24 + 8 unequal charges on the sphere S³ with the Coulomb repulsion 1/r

32 classical particles lie on the unit sphere in ℝ⁴: 24 of kind A with charge q = 1 and 8 of kind B with charge q = 3. A pair at chord distance r has the energy qq′ times 1/r. Enclose the lowest total energy E₀.

Bounds are rounded outwards (lower ones down, upper ones up). Unless stated otherwise, gaps come from the printed bounds, and shares of the gap are rounded so that they add up.

With t = x·y = 1 − r²/2, two unit charges have f(t) = 1/(2 − 2t)^(1/2). The zonal polynomials of S³ are P₁ = t, P₂ = (4t² − 1)/3, P₃ = 2t³ − t, P₄ = (16t⁴ − 12t² + 1)/5, … By the addition theorem, Σ_ij z_i z_j P_k(t_ij) ≥ 0 for any weights z.

First take z = q. Then any h = Σ c_k P_k ≤ f with c₁, c₂, … ≥ 0 gives E₀ ≥ [2304c₀ − 96h(1)]/2, as Σq = 48 and Σq² = 96. That is the Delsarte–Yudin problem for M = 24 equal particles. If their low multipoles vanished, a particle's partners would have Σ t^j = M⟨t^j⟩ − 1, with the uniform average ⟨t^j⟩, that is −1, 5, −1, 2, −1, 0.875, … The best h of degree m touches f at the nodes t of their Gauss or Radau rule, with weights w, and proves 48 Σ w f. The table uses the unrounded t and w.
m | t (w) | f(t) | lower bound
1 | −1/23 (23) | 0.6922 | 764.2
2 | −1 (4.38), 2/11 (18.62) | 0.5000, 0.7817 | 803.7
3 | −0.545 (10.62), 0.387 (12.38) | 0.5690, 0.9029 | 826.4
4 | −1 (1.36), −0.369 (11.47), 0.452 (10.16) | 0.5000, 0.6044, 0.9552 | 831.57
5 | −0.817 (3.32), −0.258 (10.42), 0.475 (9.26) | 0.5245, 0.6305, 0.9759 | 832.72

A single h touches f at the same t for all pairs, whatever their charges. Instead give pairs of the kinds a and b their own h_ab = c_ab + Σ G_k[a, b] P_k ≤ f. If the matrices G_k are positive semidefinite, each multipole term T_k = ½ Σ_ij q_i q_j G_k[a_i, a_j] P_k(t_ij) is nonnegative, and E is a constant plus Σ_pairs qq′(f − h_ab) + Σ T_k. A certificate of degree 4, checked in interval arithmetic, is
h_AA = 0.80289 + 0.5355 P₁ + 0.3662 P₂ + 0.224 P₃ + 0.0904 P₄
h_AB = 0.79758 + 0.5012 P₁ + 0.3125 P₂ + 0.158 P₃ + 0.0491 P₄
h_BB = 0.78888 + 0.4691 P₁ + 0.2667 P₂ + 0.1132 P₃ + 0.0267 P₄
The G_k pass an exact positivity test, with determinants 1.6×10⁻⁶, 9.3×10⁻⁶, 0.00039, 2.9×10⁻⁶. The constant is qq′c_ab for each pair, less ½q² Σ_k G_k[a, a] for each particle:
E₀ ≥ 276 × 0.80289 + 576 × 0.79758 + 252 × 0.78888 − 12 × 1.2161 − 36 × 0.8757 = 833.68308.

Semidefinite programs give the best certificates. The middle columns are the dual optimum's nearest shell with at least 0.05 partners, as t (partners), and are uncertified.
degree | A around A | A around B | B around B | lower bound | seconds
1 | −0.0004 (23) | −0.044 (24) | −0.089 (7) | 764.4 | 0.09
2 | 0.248 (19.18) | 0.18 (18.6) | 0.107 (6.07) | 804.2 | 0.1
4 | 0.584 (9.15) | 0.439 (10.64) | 0.287 (3.98) | 833.71 | 0.2
5 | 0.652 (6.63) | 0.461 (10.35) | 0.276 (3.87) | 836.12 | 0.2
7 | 0.654 (6.06) | 0.495 (9.35) | 0.307 (3.31) | 836.936 | 0.3
12 | 0.657 (5.69) | 0.493 (9.95) | 0.309 (2.95) | 836.948 | 0.6
20 | 0.656 (5.73) | 0.493 (9.89) | 0.309 (2.98) | 836.949 | 1.2

The best of 800 numerical descents has its nearest pairs in these ranges (up to four in a row).
pairs | t (partners) | energy of all such pairs
A around A | 0.74 to −0.98 (23) | 217.5901
A around B | 0.57 to 0.45 (9), 0.35 (0.13), 0.24 (0.13), 0.16 to −0.94 (14.75) | 442.0400
B around B | 0.35 to 0.2 (3), −0.21 to −0.35 (3), −0.79 to −0.84 (1) | 177.7652
So 836.949 ≤ E₀ ≤ 837.396. Relative to the correlation energy (the 99.71 saved over random positions), the gap is 4.7% with a single h of degree 5, and with matrices 73% at degree 1, 33% at 2, 3.7% at 4, 1.3% at 5, 0.46% at 7, 0.45% at 12 and 0.45% at 20.

From unrounded values, the last gap comes from f − h on AA pairs (22%), T₇ (20%), f − h on AB pairs (20%), T₆ (9%) and other terms, each no larger (29% in all). In the degree-20 certificate, the top eigenvectors of G₁, G₂, …, times the charges, weight a B 2.73, 2.37, 1.88, 1.25, 0.49, −0.47, −1.75 times as much as an A, against the charge ratio 3.